Lower bounds from spin-reflection positivity for an acyclic C₁₂H₁₄ non-Kekulé diradical in the Pariser–Parr–Pople model

The molecule is C₁₂H₁₄, with the SMILES [CH2]C(=C)C=CC=C([CH2])C=CC=C. Its 12 carbons, numbered in that order, have one π orbital each, and the 11 bonds are 1–2–3, 4–5–6–7–8, 9–10–11–12, 2–4 and 7–9. The Hamiltonian is H = −t Σ hᵢⱼ + U Σ nᵢ↑nᵢ↓ + Σ Vᵢⱼ(nᵢ − 1)(nⱼ − 1), where hᵢⱼ = Σσ (c†ᵢσ cⱼσ + h.c.) hops along a bond. Here t = 2.4 eV and U = 11.13 eV. The geometry is idealized as flat, with bonds of 1.4 Å and 120° angles; 1–2–4–5, 2–4–5–6, 4–5–6–7, 5–6–7–9, 6–7–9–10, 7–9–10–11 and 9–10–11–12 are trans. The last sum has each pair of atoms once. At r Å apart, Vᵢⱼ is the Mataga–Nishimoto form U/(1 + Ur/14.4) rounded to 0.01 eV, which at the shortest distances gives 5.35 eV at 1.40 Å, 3.87 eV at 2.425 Å and 3.52 eV at 2.80 Å.

E(M) is the lowest energy of this finite lattice model with 12 π electrons and Sᶻ = M, that is, with total spin at least M. We certify these energies and the spin gap.

Bounds are rounded outwards (lower ones down, upper ones up), unless marked ≈. Differences and percentages come from the printed numbers.

Atoms 1, 3, 4, 6, 8, 9 and 11 form one sublattice, against five in the other, and we start from half the difference, M = 1. Exchange particles and holes for the down spins, with a sign on one sublattice. A state becomes a 792×792 matrix W, indexed by the occupations a of seven up electrons and b of seven down holes. H acts as L(W) = TW + WT + D∘W, where T is the spinless hopping, ∘ multiplies entries, and D(a, b) = ½Σᵢⱼ Vᵢⱼ(aᵢ − bᵢ)(aⱼ − bⱼ) with Vᵢᵢ = 11.13 eV. Moving one electron from atom 1 to 2 costs D = 11.13 − 5.35 = 5.78 eV. The matrix V has no eigenvalue below 4.70 eV, so the cross term −a·Vb is minus a Gram matrix.

Replacing a Hermitian W by |W| can't raise that term and changes no other, so some lowest state has W₀ ⪰ 0 (Lieb). If W ≻ 0 and L(W) ⪰ eW, then E(1) tr(W₀W) = tr(W₀L(W)) ≥ e tr(W₀W). This matrix form of Barta's bound needs only 792×792 factorizations for 627,264 amplitudes. The Hückel levels are ±4.935, ±4.400, ±3.548, ±2.400, ±1.139 and 0 (twice) eV. W = 1 has L(W) = 2T, so the lowest seven give e ≈ 2×(−16.422) = −32.844 eV. The best determinant found gives −17.65753 eV and a converged Lanczos vector −19.69509 eV. Errors below are measured from the latter, as shares of the correlation energy between the two, 2.03756 eV.

The matrix exp(−βT) is a projected spin-density-wave state, and multiplying its entries by exp(−gD), a Jastrow factor, keeps it positive (β and g are in 1/eV). With tr W² = 1 and δ = 10⁻⁷ added to the diagonal, the largest e and the Rayleigh quotient bracket E(1) (a dash is below −100):

β | g = 0 | g = 0.02 | g = 0.05 | g = 0.07 | g = 0.1
0.15 | [−23.7, −14.0] | [−24.4, −13.1] | [−25.3, −11.8] | [−25.9, −10.9] | [−26.7, −9.5]
0.3 | [−66, −17.6] | [−27.6, −17.5] | [−21.9, −17.0] | [−22.5, −16.3] | [−23.5, −15.1]
0.4 | [–, −17.7] | [−60, −18.2] | [−21.7, −18.2] | [−21.3, −17.9] | [−22.3, −16.9]
0.7 | [–, −16.9] | [–, −17.9] | [−40, −18.88] | [−25.8, −19.10] | [−22.0, −18.86]
1.5 | [–, −15.9] | [–, −17.2] | [−70, −18.5] | [−52, −19.05] | [−40, −19.21]
3 | [–, −15.6] | [–, −16.9] | [−95, −18.4] | [−72, −18.94] | [−53, −19.17]

The best lower bound here, at β = 0.4 and g = 0.07, errs by 79%, and the best upper bound, at β = 1.5 and g = 0.1, by 24%. The latter state's own lower bound is worse than that of W = 1. Lanczos vectors grown from W = 1 needn't be positive, so δ is tuned for their lower bounds.

steps | least eigenvalue of W | δ | E(1) ≥ | error | E(1) ≤ | error
4 | −0.03 | 0.1 | −25.56 | 288% | −15.989 | 182%
8 | −0.009 | 0.1 | −22.49 | 137% | −18.964 | 36%
12 | −0.02 | 0.3 | −26.74 | 346% | −19.494 | 9.9%
16 | −0.004 | 0.03 | −26.43 | 331% | −19.665 | 1.5%
24 | −6×10⁻⁴ | 0.003 | −25.04 | 262% | −19.69465 | 0.022%
32 | −3×10⁻⁵ | 10⁻⁴ | −22.57 | 141% | −19.69508 | 0.00049%

After 116 Lanczos steps, W's eigenvalues begin 0.835, 0.287, 0.215, 0.172 and 0.157, and 25 of the 792 are below 10⁻⁷. With δ = 10⁻¹⁰ it proves −19.69512 ≤ E(1) ≤ −19.69509 eV, in 10 s. Other sectors go the same way.

M | size of W | free electrons | E(M) ≥ | E(M) ≤ | E(M) − E(M − 1)
0 | 924 | −32.844 | −19.6951 | −19.6950 | –
1 | 792 | −32.844 | −19.6952 | −19.6950 | [−0.0002, 0.0001]
2 | 495 | −30.566 | −18.3628 | −18.3627 | [1.3322, 1.3325]
3 | 220 | −25.766 | −15.3467 | −15.3466 | [3.0160, 3.0162]
4 | 66 | −18.670 | −11.0588 | −11.0587 | [4.2878, 4.2880]
5 | 12 | −9.870 | −5.6891 | −5.6890 | [5.3696, 5.3698]
6 | 1 | 0.000 | 0.0000 | 0.0000 | [5.6890, 5.6891]

So E(1) belongs to a triplet, no state lies more than 0.0001 eV below it, and the lowest state of higher spin is 1.3322 to 1.3325 eV above it, against 2.278 eV for free electrons.